Ranking 4 shapes of H₇⁶⁺

Shape I: Sites 1–7 are fixed in the xy plane at (0,0), (1,1), (2,0), (2,2), (3,1), (5,1) and (6,0), with x in units of 0.8 and y in units of 0.8√3.
Shape II: Sites 1–7 are fixed in the xy plane at (0,0), (1,1), (2,0), (2,2), (3,1), (4,2) and (6,2), with x in units of 0.8 and y in units of 0.8√3.
Shape III: Sites 1–7 are fixed in the xy plane at (0,2), (1,1), (1,3), (2,0), (2,4), (3,1) and (3,3), with x in units of 0.8 and y in units of 0.8√3.
Shape IV: Sites 1–7 are fixed in the xy plane at (0,1), (1,0), (2,1), (3,2), (4,1), (5,0) and (6,1), with x in units of 0.8 and y in units of 0.8√3.
Each site holds a proton. An electron in ℝ³ has H = −½Δ − Σ Zᵢ/rᵢ in atomic units, Zᵢ being the 7 charges and rᵢ its distances to them. How do I, II, III and IV rank by the ground energy E, and by E + U with the nuclear repulsion U?

Bounds are rounded outwards (lower ones down, upper ones up). Differences and the percentage come from the printed bounds.

First, each one's point group, its repulsion, and the upper bound from an atomic orbital exp(−Zᵢrᵢ) on the best site:
I (Cs): U = 9/1.6 + 5/√7.68 + 3/3.2 + 3/√17.92 + 1/4.8 is in [9.2837, 9.2838]. Site 5 feels the potential 4/1.6 + 2/2.77 ≈ 3.22, and gives E ≤ −3.44.
II (Cs): U = 10/1.6 + 4/√7.68 + 3/3.2 + 3/√17.92 + 1/√30.72 is in [9.5199, 9.5200]. Site 5 is as in I.
III (C₂v): U = 8/1.6 + 4/√7.68 + 4/3.2 + 4/√17.92 + 1/√30.72 is in [8.8187, 8.8188]. Site 2 feels the potential 3/1.6 + 1/2.77 + 1/3.2 + 1/4.23 ≈ 2.78, and gives E ≤ −3.07.
IV (C₂v): U = 9/1.6 + 4/√7.68 + 5/3.2 + 2/√17.92 + 1/4.8 is in [9.3116, 9.3117]. Site 3 feels the potential 4/1.6 + 1/2.77 + 1/3.2 ≈ 3.17, and gives E ≤ −3.40.

By Lieb's monotonicity theorem, E can't fall if none of the 21 distances shrinks. No matching of equal nuclei does that for any two of I, II, III and IV.

Write E = −k²/2. Relative to −½Δ + k²/2, each k/rᵢ has the eigenvalue 1/n on the nth shell of Sturmians (hydrogen orbitals with exponent k) about its site. Raising these to 1/(N+1) past shell N can only strengthen the attraction, and dropping them only weaken it, so finite matrices enclose E (Birman–Schwinger). The table has these enclosures, and how many of the 6 pairs they order.
N | I | II | III | IV | by E | by E+U | time
2 | [−4.90, −2.36] | [−4.93, −2.42] | [−4.80, −2.09] | [−4.87, −2.26] | 0 | 0 | 0.1 s
4 | [−3.93, −3.40] | [−3.98, −3.45] | [−3.62, −3.04] | [−3.85, −3.36] | 0 | 0 | 0.1 s
6 | [−3.83, −3.72] | [−3.89, −3.77] | [−3.49, −3.36] | [−3.762, −3.684] | 4 | 4 | 0.3 s
9 | [−3.813, −3.796] | [−3.867, −3.849] | [−3.466, −3.444] | [−3.747, −3.731] | 6 | 6 | 2.7 s

With the best bounds above, the differences in E are I − II in [0.036, 0.071], IV − I in [0.049, 0.082] and III − IV in [0.265, 0.303]. So II < I < IV < III. The widest enclosure is 5.7% of the least difference between II and III, 0.383. Despite a smaller U, I binds the electron better than IV. The differences in E + U are I − III in [0.095, 0.136], IV − I in [0.076, 0.110] and II − IV in [0.072, 0.107]. So III < I < IV < II.